Band bottom of an orthorhombic array of antidots with space group Pnma

A particle in the infinite continuum has H = −∇²/(4π²) + V. The cell is spanned by perpendicular vectors of lengths 1, 1.25 and 1.5. With centres in fractional coordinates, V = 1 in balls of radius 0.15 centred at (0.05, 3/4, 1/2), (0.45, 1/4, 0), (0.55, 3/4, 0) and (0.95, 1/4, 1/2); V = 1 in balls of radius 0.22 centred at (0.05, 3/4, 0.05), (0.45, 1/4, 0.55), (0.55, 3/4, 0.45) and (0.95, 1/4, 0.95); and V = 0 elsewhere. Bound its least energy E₀.

Bounds are rounded outwards (lower ones down, upper ones up), and each term in a sum's upper bound is rounded up. Percentage widths come from the printed numbers.

The balls fill f = 4×(4π/3)×0.15³/1.875 ≈ 0.03016 and 4×(4π/3)×0.22³/1.875 ≈ 0.09515 of the cell. So ⟨V⟩ ≈ 0.12531, its variance is σ² ≈ 0.10961, and 0 ≤ E₀ ≤ 0.1254. Wave vectors are listed in the reciprocal basis, so exp(2πi G·r) is periodic for integers G = (h, j, l), and |G|² = h² + 0.64j² + (4/9)l². The ground state is periodic, and every wave but the constant has kinetic energy t = |G|² ≥ 4/9. Temple's bound is ⟨V⟩ − σ²/(4/9 − ⟨V⟩) ≥ −0.219, no better than min V. Capping all those t at 4/9 lowers H to 4/9 + V minus 4/9 times the projector on the constant. So E is a lower bound if 4/9 + V − E is positive, with harmonic mean at least 4/9. At E = 0.0396 that mean is 1/(0.03016/(4/9 + 0.9604) + 0.09515/(4/9 + 0.9604) + 0.87469/(4/9 − 0.0396)) ≈ 0.44449.

The Fourier coefficients are V(G) = Σ V f F S, where F = 3(sin x − x cos x)/x³ at x = 2π|G| × radius, and S is the mean of exp(−2πi G·r) over the centres. Let w sum |V(G)|² over a set of equivalent G, so that by Parseval the w total σ². Among the first shells, it vanishes for (0, 0, 1), (0, 1, 0), (1, 0, 0) and (1, 1, 0). Off the constant, H ≥ t, so by the Schur complement any E below 4/9 with Σ w/(t − E) ≤ ⟨V⟩ − E is a lower bound. Try E = 0.0732, with F and w calculated from unrounded values:

G | count | t | x | F | S | w | w/(t − 0.0732) ≤
(0, 1, 1) | 4 | 244/225 | 0.98, 1.44 | 0.907, 0.808 | 0, 0.309 | 0.00226 | 0.00224
(1, 0, 1) | 4 | 13/9 | 1.13, 1.66 | 0.877, 0.750 | −0.951, 0.905 | 0.006200 | 0.00453
(0, 0, 2) | 2 | 16/9 | 1.26, 1.84 | 0.851, 0.699 | 1, 0.809 | 0.01263 | 0.00741
(1, 1, 1) | 8 | 469/225 | 1.36, 2.00 | 0.827, 0.654 | −0.309, 0.294 | 0.000898 | 0.00045

The remaining 0.087622, or 80% of σ², has t ≥ 544/225 and adds at most 0.03738. The total, 0.05201, is under ⟨V⟩ − E ≥ 0.05211, so E₀ ≥ 0.0732, which beats 0.0396.

Now keep all waves below t = Λ, and write [g] for a function's matrix in them. Schur's bound subtracts ([V²] − [V]²)/(Λ − E) from [V]. Capping the kinetic energy at Λ replaces [V] by [1/(Λ + V − E)]⁻¹ − Λ + E, since a positive g is at least [1/g]⁻¹. Either way, E is a lower bound if t plus that matrix has no eigenvalue below E.

waves | Λ | Ritz (upper) | Schur | capped | width/(⟨V⟩ − E₀) | time
1 | 4/9 | 0.126 | −0.083 | 0.039 | 366% | 5 ms
15 | 1.64 | 0.120 | 0.059 | 0.079 | 172% | 6 ms
51 | 3.56 | 0.108 | 0.091 | 0.094 | 59% | 11 ms
151 | 7.20 | 0.1025 | 0.0986 | 0.0989 | 15% | 42 ms
405 | 13.8 | 0.1019 | 0.1003 | 0.1003 | 6.7% | 0.3 s
961 | 25.3 | 0.10152 | 0.10093 | 0.10094 | 2.4% | 2.1 s

So 0.10094 ≤ E₀ ≤ 0.10152. The table's percentages take ⟨V⟩ − E₀ as 0.02379. From 151 waves on, the width falls about as Λ^−1.5. The Ritz state has kinetic energy 0.019, and 2.4% and 5.8% of its weight in the two sets of balls, which fill 3.0% and 9.5%.

Second-order perturbation theory has Σw/t ≈ 0.00208 + 0.00429 + 0.00710 + 0.00043, plus at most 0.03625. Its energy, in [0.0751, 0.1115], isn't placed on either side of E₀ by these bounds.

At other strengths:

V scaled by | ⟨V⟩ | capped, one wave | E₀ from 405 waves
−1 | −0.1253 | −0.6423 | [−0.1641, −0.1613]
0.25 | 0.0313 | 0.0206 | [0.02951, 0.02964]
1 | 0.1253 | 0.0396 | [0.1003, 0.1019]
4 | 0.5012 | 0.0507 | [0.248, 0.262]